Diffusion coefficient of a two-lane exclusion process

Each site of an infinite chain is a rung, with no particle (0), one in the upper (U) or lower (L) lane, or both (2). Strings of adjacent sites change at these rates:
U0 ⇌ 0U: 4 both ways
UL ⇌ 02: 8 both ways
20 ⇌ LU: 8 both ways
2L ⇌ L2: 16 both ways
U ⇌ L: 1/2 forward, 2 back
In equilibrium the sites are independent, and 0, U, L, 2 have probabilities 2/9, 4/9, 1/9, 2/9. Particles are conserved, so there is no gap: if nothing else is conserved, hydrodynamics predicts that a wave of small wave number k relaxes at the rate Dk². Bound the Green–Kubo coefficient D.

Bounds are rounded outwards (lower ones down, upper ones up). Percentages come from the printed bounds, and the one after “at least” is rounded down.

The density is 1, and the particle number's variance per site is χ = 4/9. By the Varadhan–Spohn formula, Dχ is the infimum of ΣPc(d + δG)². The sum is over the forward moves, of probability P, rate c and particle displacement d, and δG is the change in any weighted count G of local patterns. G = 0 gives Dχ ≤ (8/81)(4) + (4/81)(8) + (4/81)(8) + (2/81)(16) = 128/81, so D ≤ 32/9.

Upper bounds. Let N count a pattern, with * for any site. Scaling one count optimally removes b²/A, where b = ΣPc·d·δG and A = ΣPc·δG². For G = N(2U) − N(U2), the flux Pc splits by (d, δG), apart from (0, 0), as (0, −1): 28/729, (0, 1): 28/729, (1, −2): 128/6561, (1, −1): 512/2187, (1, 0): 5120/6561, (1, 1): 1024/2187, (1, 2): 512/6561. The distinct gains from a pattern of up to 2 sites that contains no 0, alone or less its mirror image:
G | b | A | D ≤
N(UL) | 32/729 | 6394/6561 | 3.552
N(U2) | −128/729 | 3268/6561 | 3.417
N(L2) | 32/243 | 3044/6561 | 3.472
N(LU) − N(UL) | −64/729 | 7504/6561 | 3.541
N(2U) − N(U2) | 256/729 | 7672/6561 | 3.319
N(2L) − N(L2) | −64/243 | 296/243 | 3.428
Together, N(2U) − N(U2), N(LU) − N(UL) and N(2L) − N(L2) have A = [[7672,−4456,−4728], [−4456,7504,5736], [−4728,5736,7992]]/6561 and b = (256/729, −64/729, −64/243). The weights −A⁻¹b = (−0.328, −0.299, 0.237) remove b·A⁻¹b, and give D ≤ 3.216.

Lower bounds. Take other reversible rates a, of either sign, on the same moves, such that forward minus backward rates in a window equal h(window less its last site) − h(window less its first). Then ΣPa·δG = 0 for every G, and Cauchy–Schwarz gives Dχ ≥ (ΣPad)²/Σ(Pa²/c).
With each rule padded to 2 sites (an odd extra site goes on the right), take a = 1 for U0→0U, 1 for UL→02, 1 for 20→LU, 1 for 2L→L2, and otherwise 0. Then h = [U] + [2], where brackets test a pattern. So Dχ ≥ (2/9)²/(25/648), and D ≥ 72/25.
With each rule padded to 3 sites (an odd extra site goes on the right), take a = 71 for U00→0U0, 71 for U0U→0UU, 71 for U0L→0UL, 71 for U02→0U2, 76 for UL0→020, 76 for ULU→02U, 76 for ULL→02L, 76 for UL2→022, 76 for 200→LU0, 76 for 20U→LUU, 76 for 20L→LUL, 76 for 202→LU2, 96 for 2L0→L20, 96 for 2LU→L2U, 96 for 2LL→L2L, 96 for 2L2→L22, −1 for 0UU→0LU, −1 for 0UL→0LL, −5 for 0U2→0L2, 1 for UU0→UL0, −4 for UU2→UL2, 1 for LU0→LL0, −4 for LU2→LL2, 5 for 2U0→2L0, 4 for 2UU→2LU, 4 for 2UL→2LL, and otherwise 0. Then h = 71[U*] + [UU] + [UL] + 5[U2] − 4[LU] − 4[LL] − 20[L2] + 76[2*]. So Dχ ≥ (152/9)²/(5830/27), and D ≥ 2.972.

Optimizing over all patterns, or all such rates, within a window:
sites | independent choices of a | D ≥ | D ≤ | seconds
2 | 1 | 2.880 | 3.216 | <0.01
3 | 3 | 2.972 | 3.146 | 0.03
4 | 15 | 3.010 | 3.123 | 0.6
5 | 59 | 3.065 | – | 0.8

So 3.065 ≤ D ≤ 3.123, a width of 1.9% of the upper bound. The uncorrelated estimate G = 0 is too high by at least 13%. With the same rates at other densities (a on 4 sites, G on 3):
density | bound from G = 0 | D ≥ | D ≤
49/209 | 3.320 | 3.199 | 3.220
19/35 | 3.460 | 3.156 | 3.216
51/35 | 3.460 | 2.895 | 3.075
369/209 | 3.320 | 2.972 | 3.106